Bounds on BHe₂⁷⁺ (line with spacings R and 3R/2, R = 0.8 bohr) carried over from other molecules

Two electrons move in the continuum around fixed nuclei: He(1), B and He(2) lie on a line in that order, with spacings R and 3R/2, where R = 0.8. In atomic units Ĥ = h₁ + h₂ + 1/r₁₂, with h = −∇²/2 − 2/r_He(1) − 5/r_B − 2/r_He(2). Energies omit the nuclear repulsion, 10/0.8 + 10/1.2 + 4/2 ≈ 22.833. The point group is C∞v, of whose rotations about the z axis only multiples of 45° are used to sort the states. How well do certified results for other charges and sizes bound the energy E of its lowest singlet and triplet, with no new integral?

Bounds are rounded outwards (lower ones down, upper ones up), with L/κ and its weighted sum rounded down and the cost of missing charge up. Percentages come from the printed numbers.

Let another molecule have the certified lower bound L, and fit on some of these centres when enlarged κ times. Scaling gives κT − ΣZ/r + 1/r₁₂ ≥ L/κ with its charges Z, where T is the kinetic energy. From a library of solved molecules of comparable charge and size, a linear program picks some, with weights w that use no more repulsion than Ĥ has (Σw ≤ 1), and leave a share t = 1 − Σwκ ≥ 0 of T. If charges totalling z are missing once w is rounded down, they and tT are bounded like a hydrogenic atom, which costs z²/t for singlets and 5z²/(8t) for triplets. Then E is at least Σ wL/κ less that cost. Each row names a molecule, its charges and the centres that it is put on, and κ is the first two centres' distance here over that in the molecule (rounded up if irrational).

singlets of diatomics | L | κ | Z at He(1) | Z at B | Z at He(2) | L/κ | w
LiHe³⁺ (3, 2) on B, He(1) | −10.109 | 0.8/1.5 = 8/15 | 2 | 3 | 0 | −18.955 | 0.445
BeLi⁵⁺ (4, 3) on B, He(2) | −18.705 | 1.2/1.25 = 0.96 | 0 | 4 | 3 | −19.485 | 0.133
NC¹¹⁺ (7, 6) on B, He(2) | −56.939 | 1.2/1 = 1.2 | 0 | 7 | 6 | −47.450 | 0.05
N₂¹²⁺ (7, 7) on B, He(2) | −65.942 | 1.2/0.8 = 1.5 | 0 | 7 | 7 | −43.962 | 0.184
OC¹²⁺ (8, 6) on B, He(1) | −84.816 | 0.8/0.5 = 1.6 | 6 | 8 | 0 | −53.010 | 0.184
weighted sum |  | 9332/9375 | 1.994 | 4.977 | 1.987 | −31.2419 | 0.996

With z = 0.006 + 0.023 + 0.013 and t = 43/9375, E ≥ −31.2419 − 0.3846 = −31.6265.

singlets of up to three centres | L | κ | Z at He(1) | Z at B | Z at He(2) | L/κ | w
BLiH⁷⁺ (1, 5, 3) on He(1), B, He(2) | −29.553 | 0.8/0.8 = 1 | 1 | 5 | 3 | −29.553 | 8/27
BeHe₂⁶⁺ (2, 4, 2) on He(1), B, He(2) | −20.395 | 0.8/1 = 0.8 | 2 | 4 | 2 | −25.494 | 5/9
NeB¹³⁺ (10, 5) on B, He(1) | −119.619 | 0.8/0.4 = 2 | 5 | 10 | 0 | −59.810 | 1/9
BH⁴⁺ (5, 1) on B, He(1) | −24.552 | 0.8/0.8 = 1 | 1 | 5 | 0 | −24.552 | 1/27
weighted sum |  | 1 | 2 | 5 | 2 | −30.4747 | 1

No charge is missing, so E ≥ −30.4747. From above, the library's best singlet trial function for this shape, that of BeHe₂⁶⁺ (2, 4, 2) on He(1), B, He(2), with κ = 0.8, has T ≤ 13.525, 1/r₁₂ ≤ 2.162 and Σ1/r ≥ 2.127 at He(1), 7.300 at B and 1.312 at He(2), so E ≤ 13.525/0.8² + (2.162 − 2·2.127 − 5·7.300 − 2·1.312)/0.8 ≤ −30.387.

triplets of diatomics | L | κ | Z at He(1) | Z at B | Z at He(2) | L/κ | w
LiHe³⁺ (3, 2) on B, He(1) | −9.062 | 0.8/1.5 = 8/15 | 2 | 3 | 0 | −16.992 | 11/36
BLi⁶⁺ (5, 3) on B, He(2) | −21.731 | 1.2/1.5 = 0.8 | 0 | 5 | 3 | −27.164 | 5/24
B₂⁸⁺ (5, 5) on B, He(2) | −34.001 | 1.2/1 = 1.2 | 0 | 5 | 5 | −28.335 | 1/24
CB⁹⁺ (6, 5) on B, He(1) | −46.157 | 0.8/0.6 = 4/3 | 5 | 6 | 0 | −34.618 | 5/18
N₂¹²⁺ (7, 7) on B, He(2) | −65.329 | 1.2/0.8 = 1.5 | 0 | 7 | 7 | −43.553 | 1/6
weighted sum |  | 1 | 2 | 5 | 2 | −28.9068 | 1

No charge is missing, so E ≥ −28.9068.

triplets of up to three centres | L | κ | Z at He(1) | Z at B | Z at He(2) | L/κ | w
BeHe₂⁶⁺ (2, 4, 2) on He(1), B, He(2) | −16.701 | 0.8/1 = 0.8 | 2 | 4 | 2 | −20.877 | 1
weighted sum |  | 0.8 | 2 | 4 | 2 | −20.8770 | 1

With z = 1 and t = 0.2, E ≥ −20.8770 − 3.1250 = −24.0020. From above, the library's best triplet trial function for this shape, that of BeHe₂⁶⁺ (2, 4, 2) on He(1), B, He(2), with κ = 0.8, has T ≤ 11.273, 1/r₁₂ ≤ 0.952 and Σ1/r ≥ 3.054 at He(1), 5.047 at B and 1.312 at He(2), so E ≤ 11.273/0.8² + (0.952 − 2·3.054 − 5·5.047 − 2·1.312)/0.8 ≤ −23.654.

Solving this system directly shows the losses. In brackets is each bound's distance from the direct upper bound, relative to the ionization energy (the ion's ground energy, from a separate trial function, less this level's upper bound: −16.688 + 30.419 = 13.731 for ¹Σ⁺, −16.688 + 23.746 = 7.058 for ³Σ⁺):

spin | direct enclosure | direct, without electron repulsion | carried lower bounds | carried upper bound
singlet | [−30.4197697, −30.4197566] | −33.384 (22%) | −31.6265 (8.8%), −30.4747 (0.40%) | −30.387 (0.24%)
triplet | [−23.74775, −23.74638] | −24.977 (17%) | −28.9068 (73%), −24.0020 (3.6%) | −23.654 (1.3%)

The carried bounds alone put the triplet at least 6.3850 above the singlet.